A one-dimensional cluster ABCD with contact forces

The real line holds one particle A of mass 1, one particle B of mass 4, one particle C of mass 4 and a fixed centre D. H = Σpᵢ²/2mᵢ + Σgᵢⱼδ(xᵢ − xⱼ) over six pairs (ħ = 1), where g(AB) = −4, g(AC) = 0, g(AD) = −3, g(BC) = −2, g(BD) = −2 and g(CD) = −1. Is ABCD stable, and where is the bottom E of its spectrum?

Decimal bounds, including those on the margin of stability, are rounded outwards (lower ones down, upper ones up). Percentages come from the printed bounds.

A pair of reduced mass μ has the cusp exp(−κ|x|), with κ = −μg: κ(AB) = 4 × 4/5 = 16/5, κ(AC) = 0 × 4/5 = 0, κ(AD) = 3 × 1 = 3, κ(BC) = 2 × 2 = 4, κ(BD) = 2 × 4 = 8 and κ(CD) = 1 × 4 = 4. So AB is bound at −½ × 16/5 × 4 = −32/5, AD is bound at −½ × 3 × 3 = −9/2, BC is bound at −½ × 4 × 2 = −4, BD is bound at −½ × 8 × 2 = −8 and CD is bound at −½ × 4 × 1 = −2.

Share each particle's kinetic energy equally among its attractive pairs (two for A, three for B, two for C), which then have reduced masses μ(AB) = 12/7, μ(AD) = 2, μ(BC) = 24/5, μ(BD) = 12 and μ(CD) = 8. That gives E ≥ −Σμg²/2 = −2111/35 ≥ −60.3143.

Barta: E is at least the least Hψ/ψ of any positive ψ. The product ψ of the six cusps cancels every δ, and decays in each gap at the rate a = Σκ of the pairs spanning it. With vᵢ = −∂ᵢ ln ψ/mᵢ, the twelve orderings up to reflection have
ordering | a | v | Hψ/ψ = −Σ½mv² | probability, rounded to sum to 1
ABCD | 31/5, 15, 15 | −31/5, −11/5, 0, 0 | −289/10 | 0.0850
ABDC | 31/5, 15, 8 | −31/5, −11/5, 0, 2 | −369/10 | 0.1594
ACBD | 31/5, 71/5, 15 | −31/5, −2, −1/5, 0 | −273/10 | 0.0898
ACDB | 31/5, 71/5, 76/5 | −31/5, −2, 0, 19/5 | −561/10 | 0.0886
ADBC | 31/5, 76/5, 8 | −31/5, 0, 9/5, 2 | −337/10 | 0.1573
ADCB | 31/5, 76/5, 76/5 | −31/5, 0, 0, 19/5 | −481/10 | 0.0828
BACD | 76/5, 15, 15 | −19/5, 1/5, 0, 0 | −289/10 | 0.0346
BADC | 76/5, 15, 8 | −19/5, 1/5, 0, 2 | −369/10 | 0.0650
BCAD | 76/5, 76/5, 15 | −19/5, 0, 1/5, 0 | −289/10 | 0.0342
BDAC | 76/5, 71/5, 8 | −19/5, 0, 31/5, 2 | −561/10 | 0.0687
CABD | 8, 71/5, 15 | −2, −31/5, −1/5, 0 | −273/10 | 0.0696
CBAD | 8, 76/5, 15 | −2, −9/5, 1/5, 0 | −29/2 | 0.0650
The least value, in ACDB and BDAC, proves E ≥ −561/10 = −56.1000. The probabilities go as 1/Πa, and averaging with their unrounded values gives E ≤ −49493/1370 ≤ −36.1262.

The v need not be a gradient. Squaring ∂ᵢ + mᵢvᵢ proves E ≥ −max Σ½mv² whenever the separation speeds of two neighbours, before and after their exchange, add up to at least −2g: 8 for AB, 0 for AC, 6 for AD, 4 for BC, 4 for BD and 2 for CD. The centre D keeps v = 0. The optimum rounds to this, with v reversed and negated in mirror images.
ordering | v | Σ½mv²
ABCD | −6.87, −2.65, −0.16, 0 | 37.69465
ABDC | −6.67, −2.07, 0, 1.84 | 37.58545
ACBD | −6.67, −2.56, −1.05, 0 | 37.55665
ACDB | −5.32, −1.75, 0, 2.95 | 37.6812
ADBC | −5.72, 0, 1.93, 2.64 | 37.7482
ADCB | −4.98, 0, 0.25, 3.54 | 37.5884
BACD | −4.33, −0.55, −0.21, 0 | 37.73725
BADC | −3.95, −0.55, 0, 1.79 | 37.76445
BCAD | −4.25, −0.68, −1.02, 0 | 37.57
BDAC | −2.8, 0, 5.45, 1.88 | 37.60005
CABD | −2.53, −6.64, −1.2, 0 | 37.7266
CBAD | −3.27, −2.84, −0.28, 0 | 37.5562
In ABDC, for instance, AB has 4.6 + 3.4 = 8 with BADC, BD has 2.07 + 1.93 = 4 with ADBC and DC has 1.84 + 0.16 = 2 with ABCD. Hence E ≥ −37.76445.

For an upper bound, let the rate in a gap depend freely on the two groups that it separates: a = 6 for A–BCD, 14.4 for B–ACD, 8.6 for C–ABD, 17.5 for D–ABC, 15.2 for AB–CD, 14.3 for AC–BD and 16.9 for AD–BC.
ordering | probability | v | Σ½mv² | contacts Σga
ABCD | 0.0818 | −6, −2.3, −0.575, 0 | 29.24 | −24 − 30.4 − 17.5 = −71.9
ABDC | 0.1665 | −6, −2.3, 0, 2.15 | 37.83 | −24 − 30.4 − 8.6 = −63
ACBD | 0.0870 | −6, −2.075, −0.8, 0 | 27.89 | −28.6 − 35 = −63.6
ACDB | 0.1057 | −6, −2.075, 0, 3.6 | 52.53 | −14.3 − 28.8 = −43.1
ADBC | 0.1497 | −6, 0, 2.075, 2.15 | 35.86 | −18 − 33.8 − 17.2 = −69
ADCB | 0.0894 | −6, 0, 0.625, 3.6 | 44.70 | −18 − 16.9 − 28.8 = −63.7
BACD | 0.0341 | −3.6, −0.8, −0.575, 0 | 26.90 | −57.6 − 17.5 = −75.1
BADC | 0.0694 | −3.6, −0.8, 0, 2.15 | 35.49 | −57.6 − 45.6 − 8.6 = −111.8
BCAD | 0.0307 | −3.6, −0.625, −0.6, 0 | 26.88 | −28.8 − 52.5 = −81.3
BDAC | 0.0737 | −3.6, 0, 5.7, 2.15 | 51.41 | −28.8 − 42.9 = −71.7
CABD | 0.0607 | −2.15, −5.7, −0.8, 0 | 26.77 | −57.2 − 35 = −92.2
CBAD | 0.0513 | −2.15, −2.075, −0.6, 0 | 18.04 | −17.2 − 67.6 − 52.5 = −137.3
The unrounded entries give E ≤ −36.6468, and sums of 3, 8 and 24 such functions give −36.7057, −36.9211 and −37.0664 (1.2 s).

Against E ≤ −37.0664, relative gaps are 63% for shared kinetic energy, 51% for Barta and 1.6% for the unrounded v, whose bound is −37.6515 (80 ms). Uncertified, the optimum's multipliers (and the trial state) give probability 0.174 (0.169) to ABDC, 0.143 (0.149) to ADBC and 0.131 (0.117) to ACDB, the trial state's three likeliest orderings, while ⟨δ⟩ is 4.92 (4.80) for AB, 3.38 (3.37) for AC, 5.10 (5.01) for AD, 6.35 (6.13) for BC, 10.39 (10.27) for BD and 6.85 (6.97) for CD.

The same bound on the fragments gives thresholds of at least −26.3829 for C + ABD, at least −18.7793 for A + BCD, at least −10.6600 for D + ABC, −17/2 for AD + BC, −42/5 for AB + CD, −8 for AC + BD and −13/2 for B + ACD. So ABCD is stable, by at least 10.6835, or about 29% of |E|.